Order of two Bloch levels at Γ in a tetragonal lattice with space group P4̄2c

A particle in the infinite continuum has H = −∇² + V, with

V = 0.6 C₁ + 0.8 C₂ − C₃ + C₄
C₁ = cos x + cos y
C₂ = cos x sin z − cos y sin z
C₃ = cos x cos y
C₄ = sin 2x sin y cos z − sin x sin 2y cos z

The coordinates are the phases bᵢ·r of the cell's reciprocal basis, so ∇² = ∂x² + ∂y² + 0.75∂z², with energies in units of ħ²b₁²/2m. Reciprocal vectors G = (h, j, l) have integer entries, and |G|² = h² + j² + 0.75l².

At Bloch vector k = (0, 0, 0), sector A is even under (x, y, z) → (−x, y, −z + π), and odd under (−y, −x, z + π). Sector B is odd under (−y, −x, z + π) and (−x, y, −z + π). Bound their lowest levels, E_A and E_B, and Δ = E_B − E_A.

Bounds are rounded outwards (lower ones down, upper ones up), and each term in a sum's upper bound is rounded up. Percentages, and bounds on Δ for this V, come from the printed numbers.

Term by term V ≥ −(0.6×2 + 0.8×2 + 1×1 + 1×2) = −5.8, and subdividing the cell proves V ≥ v = −2.21.

Sector A has symmetrized waves of kinetic energy 0.75, 1, 1.75, …, of which six are needed.

function | kinetic energy t | mean square
f₁ = sin z | 0.75 | 1/2
f₂ = cos x − cos y | 1 | 1
f₃ = cos x sin z + cos y sin z | 1.75 | 1/2
f₄ = cos x cos y sin z | 2.75 | 1/8
f₅ = cos x cos 2z − cos y cos 2z | 4 | 1/2
f₆ = sin 2x sin y sin 2z − sin x sin 2y sin 2z | 8 | 1/4

C₁f₁ = f₃
C₂f₁ = (1/2) f₂ − (1/2) f₅
C₃f₁ = f₄
C₄f₁ = (1/2) f₆
Vf₁ = 0.4 f₂ + 0.6 f₃ − f₄ − 0.4 f₅ + 0.5 f₆

So f₁ has energy θ = 0.75, and squared couplings (after normalization) w₂ = 0.4²×2 = 0.32, w₃ = 0.6² = 0.36, w₄ = 1²/4 = 0.25, w₅ = 0.4² = 0.16 and w₆ = 0.5²/2 = 0.125. W = V − v is nonnegative with mean 2.21 in f₁, so Cauchy–Schwarz gives W ≥ |Wf₁⟩⟨Wf₁|/⟨f₁, Wf₁⟩ (Aronszajn). This rank-one term lifts the lowest level of −∇² + v from −1.46 to at least E, for any E between that and the next level, −1.21, at which Σ w/(t + v − E) ≤ 2.21²/(E + 1.46) − 2.21. At E = −1.23 the left side is 0.32/0.02 + 0.36/0.77 + 0.25/1.77 + 0.16/3.02 + 0.125/7.02 ≤ 16.000 + 0.468 + 0.142 + 0.053 + 0.018 = 16.681 and the right is at least 19.025, so E_A ≥ −1.23. V averages 0.5 in f₂, so f₁ + u f₂ has energy (0.75 + 1.6 u + 3 u²)/(1 + 2 u²), and u = −0.38 gives E_A ≤ 0.45.

Sector B starts at t = 0.75, 1.75, 2.75, …, of which six are needed.

function | t | mean square
g₁ = cos z | 0.75 | 1/2
g₂ = cos x cos z + cos y cos z | 1.75 | 1/2
g₃ = cos x cos y cos z | 2.75 | 1/8
g₄ = cos x sin 2z − cos y sin 2z | 4 | 1/2
g₅ = sin 2x sin y − sin x sin 2y | 5 | 1/2
g₆ = sin 2x sin y cos 2z − sin x sin 2y cos 2z | 8 | 1/4

C₁g₁ = g₂
C₂g₁ = (1/2) g₄
C₃g₁ = g₃
C₄g₁ = (1/2) g₅ + (1/2) g₆
Vg₁ = 0.6 g₂ − g₃ + 0.4 g₄ + 0.5 g₅ + 0.5 g₆

Here θ = 0.75, and w₂ = 0.6² = 0.36, w₃ = 1²/4 = 0.25, w₄ = 0.4² = 0.16, w₅ = 0.5² = 0.25 and w₆ = 0.5²/2 = 0.125. Now W has mean 2.21, and E = −0.59 lies between −1.46 and −0.46. The sum is 0.36/0.13 + 0.25/1.13 + 0.16/2.38 + 0.25/3.38 + 0.125/6.38 ≤ 2.770 + 0.222 + 0.068 + 0.074 + 0.020 = 3.154, against 2.21²/0.87 − 2.21 ≥ 3.403, so E_B ≥ −0.59. V averages −0.5 in g₂, so g₁ + u g₂ has energy (0.75 + 1.2 u + 1.25 u²)/(1 + u²), and u = −0.67 gives E_B ≤ 0.36.

So far −1.04 ≤ Δ ≤ 1.59, which leaves the order open. Now let P project on a sector's n functions of least kinetic energy, listed above or not. Ritz's upper bound ignores the rest. Schur's lower bound keeps the couplings to them, but lowers V to −2.21 among them. Aronszajn's lowers W = V + 2.21 ≥ 0 to WP(PWP)⁻¹PW, and also bounds the second level, which Temple's inequality needs.

sector | n | Ritz (upper) | Schur | Aronszajn | Temple | (upper − best lower)/splitting | time
A | 1 | 0.75 | −1.42 | −1.23 | no bound | 3006% | 4 ms
A | 3 | 0.18 | −0.38 | −0.19 | −3.39 | 562% | 4 ms
A | 7 | 0.040 | −0.057 | −0.039 | −0.317 | 120% | 4 ms
A | 16 | −0.0132 | −0.0177 | −0.0174 | −0.0504 | 6.4% | 5 ms
A | 37 | −0.01655 | −0.01670 | −0.01670 | −0.01873 | 0.23% | 8 ms
A | 84 | −0.0166762 | −0.0166776 | −0.0166776 | −0.0167118 | 0.0021% | 17 ms
B | 1 | 0.75 | −0.77 | −0.59 | no bound | 2035% | 4 ms
B | 4 | 0.14 | −0.02 | 0.00 | −0.27 | 213% | 4 ms
B | 9 | 0.063 | 0.044 | 0.045 | −0.019 | 27% | 4 ms
B | 20 | 0.0512 | 0.0487 | 0.0488 | 0.0330 | 3.6% | 5 ms
B | 44 | 0.049246 | 0.049172 | 0.049173 | 0.048310 | 0.11% | 10 ms
B | 99 | 0.04918208 | 0.04918112 | 0.04918112 | 0.04916218 | 0.0015% | 22 ms

Hence 0.06585732 ≤ Δ ≤ 0.06585968, and A is lower. Among all the levels at this k (uncertified), E_A is band 2 and E_B is band 3.

First-order perturbation theory gives Δ = 0, missing the splitting. Second order gives 0.75 − 0.32/0.25 − 0.36/1 − 0.25/2 − 0.16/3.25 − 0.125/7.25 ≈ −1.0815 for A, which is provably too low, by about 1617% of |Δ|. For B it gives 0.75 − 0.36/1 − 0.25/2 − 0.16/3.25 − 0.25/4.25 − 0.125/7.25 ≈ 0.1397, which is provably too high, by about 137% of |Δ|.

By Hellmann–Feynman, ⟨C⟩ is a level's slope in that term's amplitude. Every term has mean 0 in f₁ and g₁. The means in the converged states are uncertified, and the last column is proved.

term | mean in state A | in state B | Δ without the term
C₁ | −1.11 | −1.25 | [0.183, 0.184]
C₂ | −0.27 | −0.03 | [−0.0186, −0.0185]
C₃ | 0.32 | 0.42 | [0.298, 0.299]
C₄ | −0.02 | −0.05 | [0.0808, 0.0809]

Removing C₂ reverses the order.